O(8) quantum rotors on the square lattice

Each site of the infinite square lattice has a unit vector n with 8 components, whose squared angular momentum L² has levels l(l + 6). A site has 4 neighbours.
H = ½ Σ L_i² − 60 Σ_⟨ij⟩ n_i·n_j.
Bound the ground-state energy per site, e.

Bounds are rounded outwards (lower ones down, upper ones up). Gaps come from the printed bounds.

Write the coupling as −120n·γn, where the matrix γ has 1/4 on bonds. Then −1 ≤ γ ≤ 1, and dropping L² gives e ≥ −120. Next give each bond the share |γ_ij| of its ends' kinetic energy. Its ground state is rotation invariant, and there it is |γ_ij| times the pendulum L² − 240 cos θ, with cos θ = n_i·n_j, which is tridiagonal on the zonal harmonics C_l, since cos θ C_l = ((l + 6)C_(l+1) + l C_(l−1))/(2l + 6). Its off-diagonal entries are negative, so putting any positive numbers in place of the C_l bounds it by the least ratio of a row's value to its C_l. Successive ratios C_l/C_(l−1) = 0.713, 0.65, 0.592, 0.54, 0.493, 0.451, 0.413, 0.379, 0.349, 0.324, 0.314, 0.395, 1, 1, … give at least −171.6. The shares add up to ½ per site, so e ≥ −85.800.

Completing a square gives L_i² ≥ div F_i − F_i² for any tangent field F_i. For a matrix B = b(γ), let F_i be the part of (Bn)_i tangent to the sphere, and s = n_i·(Bn)_i. Then L_i² ≥ 7(B_ii − s) + s² − (Bn)_i², and s² − 7s ≥ −49/4. What is left of H is a quadratic form in unit vectors, which its extreme eigenvalue bounds, so
e ≥ (7/2) tr b − 49/8 − ½ max(b² + 240γ),
with the trace taken per site and the maximum over −1 ≤ γ ≤ 1. Closed walks give tr γ² = 4/4² = 1/4, tr γ⁴ = 36/4⁴ and tr γ⁶ = 400/4⁶, while tr γ = tr γ³ = tr γ⁵ = 0.
b = 11.94 − 10.05γ has tr b = 11.94 and b² + 240γ = 142.5636 + 0.006γ + 101.0025γ² ≤ 243.573, so e ≥ −86.122.
b = 15.3 − 9.42γ − 5.02γ² has tr b = 14.045 and b² + 240γ = 234.09 − 48.252γ − 64.8756γ² + 94.5768γ³ + 25.2004γ⁴ ≤ 240.74, so e ≥ −77.338.
b = 15.5 − 7.74γ − 4.28γ² − 2.95γ³ has tr b = 14.43 and b² + 240γ = 240.25 + 0.06γ − 72.7724γ² − 25.1956γ³ + 63.9844γ⁴ + 25.252γ⁵ + 8.7025γ⁶ ≤ 240.281, so e ≥ −75.761.
The spherical model's b = √(240 − 240γ) has tr b ≥ 14.8423 by Gauss quadrature, so e ≥ −74.177, which is the spin-wave energy less 49/8, but for rounding and the error of that quadrature.

From above, independent rotors with |ψ|² = exp(κ cos θ) have ⟨cos θ⟩ = m(κ) = I₄(κ)/I₃(κ) and energy (7/8)κm − 120m². At κ = 28, m = 0.880773 and e ≤ −71.512. If |ψ|² is the distribution of the directions of correlated Gaussian vectors, the bound is only −68.802.

The table collects the lower bounds, by the degree of b. Gaps to −71.512 are relative to the best trial state's zero-point energy, −71.512 + 120 = 48.488.
method | e ≥ | gap | seconds
single bonds | −85.800 | 29% | –
degree 1 | −86.122 | 30% | 0.01
degree 2 | −77.338 | 12% | 0.007
degree 3 | −75.761 | 8.8% | 0.008
degree 5 | −74.722 | 6.6% | 0.02
degree 8 | −74.347 | 5.8% | 0.08
square root | −74.177 | 5.5% | 0.08
So −74.177 ≤ e ≤ −71.512. Second-order perturbation theory gives −(2 × 3600)/56 ≈ −128.571, below the proved floor. Spin waves give −120 + 7/2 × 14.843 ≈ −68.05, above a trial state.
The structure factor S(k) averages to n² = 1 over the zone. For k ≠ 0, reflection positivity caps each component's susceptibility at 1/ε, with ε = 240(1 − γ(k)), and its double commutator with H is 7/8. So S(k) ≤ ½√(56/ε), whose average is at most ½√56 × 0.083. The rest, at least 0.68, must sit at k = 0, which proves long-range order.

With N components, the coupling scaled as N(N − 1), and the better lower bound's gap relative to the size of the upper bound:
N | factor | e ≥ (bonds) | e ≥ (square root) | e ≤ | state | gap
2 | 1/28 | −3.286 | −3.009 | −2.883 | product | 4.4%
3 | 3/28 | −9.54 | −8.50 | −8.16 | product | 4.2%
5 | 5/14 | −31.04 | −27.12 | −26.11 | product | 3.9%
9 | 9/7 | −110.06 | −94.97 | −91.57 | product | 3.7%
16 | 30/7 | −364.20 | −311.97 | −301.05 | product | 3.6%
32 | 124/7 | −1498.00 | −1277.58 | −1255.02 | Gaussian | 1.8%